A rotor, row by row in Fourier space

(a) A particle on a ring has H = (p − 1/2)² + V on 2π-periodic functions, with p = −i d/dθ and V = −cos θ − (1/2) cos 2θ. Enclose its lowest energy E₀.
(b) As in (a), with V = −cos θ − 2 cos 2θ.

Bounds are rounded outwards (lower ones down, upper ones up). Gaps and percentages come from the rounded numbers as printed.

(a) On e^(inθ), H has the diagonal dₙ = (n − 1/2)², with −1/2 at distance 1 and −1/4 at distance 2. For weights wₙ > 0, 2|ab| ≤ ta² + b²/t with t = wₘ/wₙ on each link shows that H ≥ E if (dₙ − E)wₙ ≥ Σ|Hₙₘ|wₘ, summed over m ≠ n, in every row. Start from w = 1 and raise the weights to the least integers that work.

For E = −2/3 the weights are 2, 5, 5, 2 at n = −1, …, 2, and by symmetry half the rows suffice:
  n = 1: (11/12)·5 = 55/12 ≥ (1/2)(5 + 2) + (1/4)(2 + 1) = 17/4
  n = 2: (35/12)·2 = 35/6 ≥ (1/2)(5 + 1) + (1/4)(5 + 1) = 9/2
Further out w = 1, the left side is at least 83/12 and the right at most 3. So E₀ ≥ −2/3 > −0.6667.

For E = −1/2 the weights are 3, 10, 10, 3 at n = −1, …, 2, and by symmetry half the rows suffice:
  n = 1: (3/4)·10 = 15/2 ≥ (1/2)(10 + 3) + (1/4)(3 + 1) = 15/2
  n = 2: (11/4)·3 = 33/4 ≥ (1/2)(10 + 1) + (1/4)(10 + 1) = 33/4
Further out w = 1, the left side is at least 27/4 and the right at most 19/4. So E₀ ≥ −1/2 = −0.5.

The amplitudes 1, 3, 11, 11, 3, 1 from n = −2 give E₀ ≤ [25/4 + 81/4 + 121/4 + 121/4 + 81/4 + 25/4 − (3 + 33 + 121 + 33 + 3) − (1/2)(11 + 33 + 33 + 11)]/(1 + 9 + 121 + 121 + 9 + 1) = −247/524 < −0.4713.

So −0.5000 ≤ E₀ ≤ −0.4713, a gap of 2.8% of the zero-point energy (1.02). Numerically (uncertified) E₀ ≈ −0.47950. On the same scale the lower bounds −0.6667 and −0.5000 miss it by 18% and 2.0%, and the upper by 0.80%.

(b) On e^(inθ), H has the diagonal dₙ = (n − 1/2)², with −1/2 at distance 1 and −1 at distance 2.

For E = −3/2 the weights are 2, 4, 4, 2 at n = −1, …, 2, and by symmetry half the rows suffice:
  n = 1: (7/4)·4 = 7 ≥ (1/2)(4 + 2) + (2 + 1) = 6
  n = 2: (15/4)·2 = 15/2 ≥ (1/2)(4 + 1) + (4 + 1) = 15/2
Further out w = 1, the left side is at least 31/4 and the right at most 13/2. So E₀ ≥ −3/2 = −1.5.

For E = −6/5 the weights are 2, 5, 10, 10, 5, 2 at n = −2, …, 3, and by symmetry half the rows suffice:
  n = 1: (29/20)·10 = 29/2 ≥ (1/2)(10 + 5) + (5 + 2) = 29/2
  n = 2: (69/20)·5 = 69/4 ≥ (1/2)(10 + 2) + (10 + 1) = 17
  n = 3: (149/20)·2 = 149/10 ≥ (1/2)(5 + 1) + (10 + 1) = 14
Further out w = 1, the left side is at least 269/20 and the right at most 15/2. So E₀ ≥ −6/5 = −1.2.

The amplitudes 1, 2, 6, 13, 13, 6, 2, 1 from n = −3 give E₀ ≤ [49/4 + 25 + 81 + 169/4 + 169/4 + 81 + 25 + 49/4 − (2 + 12 + 78 + 169 + 78 + 12 + 2) − 2(6 + 26 + 78 + 78 + 26 + 6)]/(1 + 4 + 36 + 169 + 169 + 36 + 4 + 1) = −118/105 < −1.123.

So −1.200 ≤ E₀ ≤ −1.123, a gap of 4.1% of the zero-point energy (1.86). Numerically (uncertified) E₀ ≈ −1.1421. On the same scale the lower bounds −1.500 and −1.200 miss it by 19% and 3.1%, and the upper by 1.0%.